A four-state model of the dipole moment μ_z of HSCa, bounded by hand

HSCa lies in the yz plane, with z pointing from S to Ca and H on the +y side. It has S–H = 1.36 Å, S–Ca = 2.56 Å and ∠HSCa = 92°. Take the Coulomb Hamiltonian Ĥ of 7 electrons (30 more are frozen) in 8 orbitals: 13a′² 14a′² 4a″² 15a′¹ of Hartree–Fock (ROHF) in cc-pVDZ, and the 4 virtual combinations closest to the ANO-RCC-MB space. A is the dipole moment μ_z, Σqz over all charges q, about the centre of nuclear charge (in D).

Keep only the ROHF determinant Φ and the normalized parts 13a′² → 18a′² of ĤΦ, 15a′ → 17a′ of AΦ and 4a″ 15a′ → 5a″ 17a′ of ĤΦ. In that order, rounding defines a finite model. With rows separated by semicolons, the energy above Φ's, in 0.01 Eh, is
H = [0, 11, 0, 1; 11, 118, 0, 0; 0, 0, 19, 2; 1, 0, 2, 35],
and A = 3.809 + 0.1B, with
B = [0, 0, 46, 0; 0, 3, 0, 0; 46, 0, 87, 12; 0, 0, 12, −30].
Enclose ⟨B⟩ in the lowest eigenvector ψ of H, whose eigenvalue is E₀. Bounds are rounded outwards.

The bounds on s² and 2sΔ, and the second proof's energy U, are rounded up before they are used. Widths and the percentage come from the printed numbers.

Without its first row and column, H has Gershgorin discs that start at 118, 19 − 2 = 17 and 35 − 2 = 33. By interlacing, its second eigenvalue is at least β = 17. The discs of B give −46 ≤ B ≤ 145. A trial vector with mean energy U and variance σ² is within an angle of ψ whose sine s obeys s² ≤ σ²/(σ² + (β − U)²). If B has mean b and variance Δ² in it, splitting ψ along and across it gives b − 2sΔ − s²(b + 46) ≤ ⟨B⟩ ≤ b + 2sΔ + s²(145 − b).

Φ itself has U = b = 0, σ² = 11² + 1² = 122 and Δ² = 46² = 2116. So s² ≤ 122/(122 + 17²) ≈ 0.297, 2sΔ ≤ 50.2, and ⟨B⟩ lies in [−64, 94].

First-order perturbation theory gives (1, −11/118, 0/19, −1/35), and 20 times that rounds to v = (20, −2, 0, −1). Then v·v = 405, Hv = (−23, −16, −2, −15) and Bv = (0, −6, 908, 30), so U = −413/405 ≈ −1.01975, σ² = 1014/405 − U² ≈ 1.4638, b = −18/405 ≈ −0.044 and Δ² = 825400/405 − b² ≈ 2038. So s² ≤ 1.4638/(1.4638 + 18.02²) ≈ 0.00449, 2sΔ ≤ 6.06, and ⟨B⟩ lies in [−7, 7].

Correcting each entry but the first by its residual over H_ii − U gives (20, −2 + 18/119, 2/20, −1 + 16/36), and 5 times that rounds to v = (100, −9, 0, −3). Then v·v = 10090, Hv = (−102, 38, −6, −5) and Bv = (0, −27, 4564, 90), so U = −10527/10090 ≈ −1.0433102, σ² = 11909/10090 − U² ≈ 0.091781, b = −27/10090 ≈ −0.003 and Δ² = 20838925/10090 − b² ≈ 2065. So s² ≤ 0.091781/(0.091781 + 18.043²) ≈ 0.000282, 2sΔ ≤ 1.53, and ⟨B⟩ lies in [−1.6, 1.6].

A second proof needs no gap. If H + λB − L is positive, its mean in ψ gives λ⟨B⟩ ≥ L − E₀ ≥ L − U, with U = −1.0433 from the last v. Each L is just under the lowest eigenvalue of H + λB, found numerically, at the best of 12 round λ of each sign. For λ = 0.005 and L = −1.0457 that matrix is [1.0457, 11, 0.23, 1; 11, 119.0607, 0, 0; 0.23, 0, 20.4807, 2.06; 1, 0, 2.06, 35.8957]. Eliminating from the last row up, exactly but shown rounded, leaves [1.01784, 11, 0.17261; 11, 119.0607, 0; 0.17261, 0, 20.36248], then [1.01638, 11; 11, 119.0607], and finally 1.01638 − 11²/119.0607 ≈ 9×10⁻⁵. All pivots are positive, so ⟨B⟩ ≥ (−1.0457 + 1.0433)/0.005 = −0.48.

For λ = −0.002 and L = −1.0453 that matrix is [1.0453, 11, −0.092, 1; 11, 119.0393, 0, 0; −0.092, 0, 19.8713, 1.976; 1, 0, 1.976, 36.1053]. Eliminating from the last row up, exactly but shown rounded, leaves [1.0176, 11, −0.14673; 11, 119.0393, 0; −0.14673, 0, 19.76316], then [1.01651, 11; 11, 119.0393], and finally 1.01651 − 11²/119.0393 ≈ 4×10⁻⁵. All pivots are positive, so ⟨B⟩ ≤ (−1.0453 + 1.0433)/(−0.002) = 1.

The second proof's interval is 2.2 times narrower than the first proof's best. Together they put ⟨B⟩ in [−0.48, 1], and this model's ⟨A⟩ in [3.761, 3.909] D. Diagonalization (uncertified) gives E₀ = −1.0443, a second eigenvalue of 18.8 against β = 17, and ⟨B⟩ = 0.255, of whose size the width is 580%. With all ²A′ states of these orbitals, ⟨A⟩ would be 3.65; the bounds cover neither the truncation nor the rounding.